Lehmann's bounds on four ¹Σ⁺ levels of NeBe¹²⁺ at R = 1 bohr

Two electrons move in the continuum around fixed nuclei: Ne and Be are a distance R apart, where R = 1. In atomic units Ĥ = h₁ + h₂ + 1/r₁₂, with h = −∇²/2 − 10/r_Ne − 4/r_Be. Energies omit the nuclear repulsion, 40/1 = 40. The point group is C∞v, of whose rotations about the z axis only multiples of 45° are used to sort the states. In the sector ¹Σ⁺ (totally symmetric), the levels are E₀ ≤ E₁ ≤ …, with each multiplet counted once. Enclose the lowest few together.

Energy bounds are rounded outwards (lower ones and ρ down, upper ones up), and certified gaps are rounded up. Heights above E₀ and their percentages come from the printed bounds.

The states of h below −6.4 are counted by the eigenvalues above 1 of its Birman–Schwinger kernel. Expanding that in 1300 Sturmians, with a bound on the rest, shows that eigenvalue number 19 is at most 0.964, so there are only 18: 8×σ + 4×π + δ. Gaussian orbitals |i⟩ approximate those, and 3×π + 6×σ + δ more allow for correlation. Bounds on their residuals prove h ≥ Σ eᵢ|i⟩⟨i| − 6.4(1 − P), where P projects on all 32. These are the main ones used below, with their radius about the centre of charge, their mean inverse distance from each kind of centre (which shows where they sit) and their e:

orbital | √⟨r²⟩ | ⟨1/r_Ne⟩ | ⟨1/r_Be⟩ | e
1σ | 0.333 | 10.00 | 1.00 | −54.026
2σ | 0.614 | 1.71 | 2.86 | −19.407
3σ | 0.762 | 2.57 | 0.77 | −15.555
4σ | 0.69 | 1.97 | 2.86 | −15.309
5σ | 1.1 | 1.10 | 1.09 | −9.160
6σ | 1.5 | 1.20 | 0.55 | −7.688
7σ | 1.1 | 1.22 | 1.41 | −7.379

Without repulsion a configuration has its bare energy, the sum of its e. A state with an electron outside P is only known to lie above −54.026 − 6.4 = −60.426, a ceiling on every bound from these orbitals. Bazley's projection restores part of the repulsion: by Cauchy–Schwarz, 1/r₁₂ is at least the operator that is (Q r₁₂ Q)⁻¹ on a set Q of configurations and 0 elsewhere, so that replacement lowers every level.

Alone in Q, a configuration is lifted by 1/⟨r₁₂⟩, which is less than its true ⟨1/r₁₂⟩, while the others stay at their bare energies. The lowest few are:

sector | configuration | bare | ⟨r₁₂⟩ | bare + 1/⟨r₁₂⟩ | ⟨1/r₁₂⟩
¹Σ⁺ | (1σ)² | −54.026 − 54.026 = −108.052 | 0.2187 | −103.48 | 6.25
¹Σ⁺ | 1σ 2σ | −54.026 − 19.407 = −73.433 | 0.7743 | −72.14 | 1.71
¹Σ⁺ | 1σ 3σ | −54.026 − 15.555 = −69.581 | 0.5594 | −67.79 | 2.50
¹Σ⁺ | 1σ 4σ | −54.026 − 15.309 = −69.335 | 0.7839 | −68.06 | 1.96
¹Σ⁺ | 1σ 5σ | −54.026 − 9.160 = −63.186 | 1.166 | −62.33 | 1.08
¹Σ⁺ | 1σ 6σ | −54.026 − 7.688 = −61.714 | 1.203 | −60.88 | 1.18
¹Σ⁺ | 1σ 7σ | −54.026 − 7.379 = −61.405 | 1.109 | −60.50 | 1.23

That projection supplies a ρ ≤ Eₙ. Take the lowest n Ritz functions ψ of K correlated Gaussians, with upper bounds λ and residuals r = (Ĥ − λ)ψ. If their matrix of (Ĥ − x)(Ĥ − ρ) has k negative eigenvalues, then at least k levels lie between x and ρ, so Eₙ₋ₖ > x. That is Lehmann's bound. Even with half its kinetic energy, h is certified to stay above −113. So with T the electrons' kinetic energy and any s > 0, Ĥ + c ≥ (T + s)/2 for c = 226 + s/2. Dividing the product by Ĥ + c gives a weighted bound, in which (ρ + c)μ takes the place of ‖r‖² when x is near λ, for a certified μ ≥ 2⟨r|(T + s)⁻¹|r⟩. For comparison, "one by one" estimates the gap from applying that to single functions from the top down, each taking as its ρ the better of the result for the level above and Bazley's bound on it.

¹Σ⁺ has 14·15/2 (σ⊗σ) + 7·8/2 (π⊗π) + 2·3/2 (δ⊗δ) = 136 configurations. With Q made from the lowest orbitals:

orbitals | size of Q | E₀ ≥ | E₁ ≥ | E₂ ≥ | E₃ ≥ | E₄ ≥
1 | 1 | −103.480 | −73.433 | −69.581 | −69.335 | −63.186
2 | 3 | −103.457 | −72.132 | −69.581 | −69.335 | −63.186
4 | 4 | −103.447 | −72.130 | −69.581 | −69.335 | −63.186
5 | 7 | −103.362 | −72.126 | −69.335 | −67.737 | −63.186
8 | 13 | −103.317 | −72.015 | −67.887 | −67.649 | −63.186
13 | 22 | −103.303 | −71.995 | −67.880 | −67.646 | −62.305
18 | 47 | −103.270 | −71.988 | −67.808 | −67.547 | −62.284
26 | 79 | −103.148 | −71.955 | −67.753 | −67.392 | −62.208
32 | 136 | −102.483 | −71.913 | −67.513 | −67.234 | −62.183

Take n = 4, ρ = −62.19, s = 50 and c = 251. In brackets is each Ritz value's gap to its weighted lower bound, with both rounded outwards:

K | λ₀ | λ₁ | λ₂ | λ₃ | seconds
8 | −100.031 (86.102) | −69.568 (103.901) | −65.087 (68.556) | −64.354 (52.444) | 0.3
16 | −101.737 (9.995) | −71.259 (32.866) | −66.776 (33.781) | −66.318 (25.691) | 0.6
32 | −101.889 (0.337) | −71.751 (6.437) | −67.303 (8.376) | −66.995 (3.440) | 1.2
64 | −101.911 (0.053) | −71.850 (0.382) | −67.384 (0.857) | −67.113 (0.661) | 2.8
128 | −101.9152 (0.0061) | −71.858 (0.036) | −67.393 (0.066) | −67.121 (0.077) | 8.5
256 | −101.91562 (0.00042) | −71.8588 (0.0058) | −67.394 (0.012) | −67.121 (0.012) | 30

At K = 256, the certified gaps compare with the estimates from the matrix's diagonal alone:

level | ‖r‖²/(ρ − λ) | unweighted gap | μ(ρ + c)/(ρ − λ) | weighted gap | one by one
E₀ | 88.8/39.72562 ≈ 2.2 | 2.4 | 8.62×10⁻⁵·188.81/39.72562 ≈ 0.00041 | 0.00042 | 0.00051
E₁ | 64.8/9.6688 ≈ 6.7 | 9.9 | 0.000295·188.81/9.6688 ≈ 0.0058 | 0.0058 | 0.012
E₂ | 73.3/5.204 ≈ 14 | 14 | 0.000294·188.81/5.204 ≈ 0.011 | 0.012 | 0.21
E₃ | 70.3/4.931 ≈ 14 | 12 | 0.000293·188.81/4.931 ≈ 0.011 | 0.012 | 0.011

level | leading configurations (uncertified) | best enclosure | height above E₀
E₀ | (1σ)² over 99% | [−101.91604, −101.91562] | —
E₁ | 1σ 2σ 97% | [−71.8646, −71.8588] | [30.05102, 30.05724] (±0.010%)
E₂ | 1σ 4σ 73%, 1σ 3σ 23% | [−67.406, −67.394] | [34.50962, 34.52204] (±0.018%)
E₃ | 1σ 3σ 74%, 1σ 4σ 23% | [−67.133, −67.121] | [34.78262, 34.79504] (±0.018%)